Onsager's bound for Hg⁵¹⁺

In atomic units and in the continuum, 29 electrons around a fixed charge 80 have H = Σ (pᵢ²/2 − 80/rᵢ) + Σ 1/rᵢⱼ, with 406 pairs. Bound the lowest energy E.

Final and intermediate bounds are rounded outwards (lower ones down, upper ones up), with their coefficients rounded in the safe direction. Gaps and percentages come from the printed numbers.

1. Bare shells. The repulsion is positive and can be dropped. The levels −3200/n², with 2n² places each, fill as 2, 8, 18, 1, so E ≥ −3200·(2 + 8/4 + 18/9 + 1/16) = −19400.

2. Screened shells. Let v = δ/(e^(δr) − 1). Lowering the centrifugal 1/r² to v² + δv makes −80v solvable (Eckart), with levels −(80/n − nδ/2)²/2 for all ℓ < n. Once n²δ ≥ 160 a level counts as 0, which is higher. Their filled sum is at least
S = −(80 − δ/2)² − 4(40 − δ)² − 9(80/3 − 3δ/2)² = −19200 + 1120δ − 49δ²/2, if δ ≥ 10, which unbinds n = 4 and leaves 1 of the 29 at zero energy.
A cloud with potential Q(1/r − v) turns p²/2 − 80/r into Q/80 of the screened operator plus 1 − Q/80 of the bare one, and each is filled separately.

3. Onsager's inequality. The kernel (1 − e^(−μr))/r < 1/r is positive definite, and completing its square about a potential u(r)/r with u(0) = 0 gives Σ 1/rᵢⱼ ≥ Σ u(rᵢ)/rᵢ − ½∫(u′² + u″²/μ²)dr − 29μ/2. For u = Q(1 − rv) the integral term is Q²(δ + δ³/(5μ²))(15 − π²)/36, and (15 − π²)/36 < 1/7. The best μ/δ is near (4Q²/1015)^(1/3). Here and below, the rows show the best Q from a scan of integers, and a few others.
Q = 14, μ = 0.92δ: E ≥ (7/40)S − (33/40)·19400 − (196/7 + 196/(35·0.92²) + 29·0.92/2)δ ≥ −19365 + 148.0δ − 4.288δ², at least −18089 for δ = 17.
Q = 21, μ = 1.2δ: E ≥ (21/80)S − (59/80)·19400 − (441/7 + 441/(35·1.2²) + 29·1.2/2)δ ≥ −19348 + 204.8δ − 6.432δ², at least −17718 for δ = 16.
Q = 29, μ = 1.5δ: E ≥ (29/80)S − (51/80)·19400 − (841/7 + 841/(35·1.5²) + 29·1.5/2)δ ≥ −19328 + 253.4δ − 8.882δ², at least −17522 for δ = 14.
Q = 32, μ = 1.6δ: E ≥ (2/5)S − (3/5)·19400 − (1024/7 + 1024/(35·1.6²) + 29·1.6/2)δ ≥ −19320 + 267.0δ − 9.8δ², at least −17503 for δ = 14.

4. A trial state. For this bound, take the filling 1s² 2p⁶ 2s² 3d¹⁰ 3s² 3p⁶ 4s¹, which needn't be the atom's own. Average over determinants and drop exchange. By Newton's theorem each pair repels by at most ⟨1/r⟩ of its later member, so each subshell sees a point charge Z* and can be hydrogenic. Within a nodeless one there is a further factor 1 − C(4n, 2n)/16ⁿ, at most 5/8 for 1s, 0.73 for 2p and 0.78 for 3d. Some combination of hydrogenic 1s, 2s, 3s and 4s is orthogonal to the 1s, 2s and 3s already chosen, and serves as 4s with energy at most −Z*²/32; likewise for 2s, 3s and 3p.
1s²: Z* = 80 − 5/16 = 79.6875, energy −2·79.6875²/2 ≤ −6350
2p⁶: Z* = 80 − 2 − 2.5·0.73 = 76.175, energy −6·76.175²/8 ≤ −4351
2s²: Z* = 80 − 8 − 0.5 = 71.5, energy −2·71.5²/8 ≤ −1278
3d¹⁰: Z* = 80 − 10 − 4.5·0.78 = 66.49, energy −10·66.49²/18 ≤ −2456
3s²: Z* = 80 − 20 − 0.5 = 59.5, energy −2·59.5²/18 ≤ −393
3p⁶: Z* = 80 − 22 − 2.5 = 55.5, energy −6·55.5²/18 ≤ −1026
4s¹: Z* = 80 − 28 = 52, energy −52²/32 ≤ −84
The sum gives E ≤ −15938.

Result: −17503 ≤ E ≤ −15938. Relative to the trial state's total binding, 15938, the gaps are 21.7% (no repulsion) and 9.8% (Onsager). Screening with Q = 32 closes 54.8% of the first gap.

Uncertified slack: at Q = 32 and δ = 14 the true one-particle levels are 1s² −2985.8, 2s² −614.5, 2p⁶ −608.4, 3s² −213.1, 3p⁶ −208.3, 3d¹⁰ −198.1, 4s¹ −100.9. They sum to about −14609, against (2/5)S − (3/5)·19400 ≈ −14969, so step 2 loses 360. A numerical mean field with exchange gives −16474, which is 536 below the trial bound. That leaves 669 of the gap 1565 to Onsager's step and that estimate's own error.

Rescaling step 1 shows that a state with kinetic energy T has a nuclear attraction of at most 2√(19400T). In the state of energy E, T = −E ≥ 15938 by the virial theorem, and the repulsion is the attraction less 2T. That falls with T here, so ⟨Σ 1/rᵢⱼ⟩ ≤ 2√(19400·15938) − 2·15938 ≤ 3300.

Second case. Onsager's bound for Np⁶⁴⁺. 29 electrons around a fixed charge 93 have H = Σ (pᵢ²/2 − 93/rᵢ) + Σ 1/rᵢⱼ, with 406 pairs.

1. Bare shells. The levels −8649/(2n²), with 2n² places each, fill as 2, 8, 18, 1, so E ≥ −(8649/2)·(2 + 8/4 + 18/9 + 1/16) = −838953/32 ≥ −26218.

2. Screened shells. Their filled sum is at least
S = −(93 − δ/2)² − 4(93/2 − δ)² − 9(31 − 3δ/2)² = −25947 + 1302δ − 49δ²/2, if δ ≥ 93/8, which unbinds n = 4 and leaves 1 of the 29 at zero energy.

3. Onsager's inequality. The kernel (1 − e^(−μr))/r < 1/r is positive definite, and completing its square about a potential u(r)/r with u(0) = 0 gives Σ 1/rᵢⱼ ≥ Σ u(rᵢ)/rᵢ − ½∫(u′² + u″²/μ²)dr − 29μ/2. The best μ/δ is near (4Q²/1015)^(1/3).
Q = 14, μ = 0.92δ: E ≥ (14/93)S − (79/93)·26218 − (196/7 + 196/(35·0.92²) + 29·0.92/2)δ ≥ −26178 + 148.0δ − 3.689δ², at least −24694 for δ = 20.
Q = 21, μ = 1.2δ: E ≥ (7/31)S − (24/31)·26218 − (441/7 + 441/(35·1.2²) + 29·1.2/2)δ ≥ −26157 + 204.8δ − 5.533δ², at least −24264 for δ = 19.
Q = 29, μ = 1.5δ: E ≥ (29/93)S − (64/93)·26218 − (841/7 + 841/(35·1.5²) + 29·1.5/2)δ ≥ −26134 + 253.4δ − 7.640δ², at least −24035 for δ = 17.
Q = 32, μ = 1.6δ: E ≥ (32/93)S − (61/93)·26218 − (1024/7 + 1024/(35·1.6²) + 29·1.6/2)δ ≥ −26125 + 267.0δ − 8.431δ², at least −24012 for δ = 16.

4. A trial state.
1s²: Z* = 93 − 5/16 = 92.6875, energy −2·92.6875²/2 ≤ −8590
2p⁶: Z* = 93 − 2 − 2.5·0.73 = 89.175, energy −6·89.175²/8 ≤ −5964
2s²: Z* = 93 − 8 − 0.5 = 84.5, energy −2·84.5²/8 ≤ −1785
3d¹⁰: Z* = 93 − 10 − 4.5·0.78 = 79.49, energy −10·79.49²/18 ≤ −3510
3s²: Z* = 93 − 20 − 0.5 = 72.5, energy −2·72.5²/18 ≤ −584
3p⁶: Z* = 93 − 22 − 2.5 = 68.5, energy −6·68.5²/18 ≤ −1564
4s¹: Z* = 93 − 28 = 65, energy −65²/32 ≤ −132
The sum gives E ≤ −22129.

Result: −24012 ≤ E ≤ −22129. Relative to the trial state's total binding, 22129, the gaps are 18.5% (no repulsion) and 8.5% (Onsager). Screening with Q = 32 closes 53.9% of the first gap.

Uncertified slack: at Q = 32 and δ = 16 the true one-particle levels are 1s² −4079.5, 2s² −868.4, 2p⁶ −861.4, 3s² −315.9, 3p⁶ −310.4, 3d¹⁰ −298.8, 4s¹ −154.4. They sum to about −20701, against (32/93)S − (61/93)·26218 ≈ −21115, so step 2 loses 414. A numerical mean field with exchange gives −22780, which is 651 below the trial bound. That leaves 818 of the gap 1883 to Onsager's step and that estimate's own error.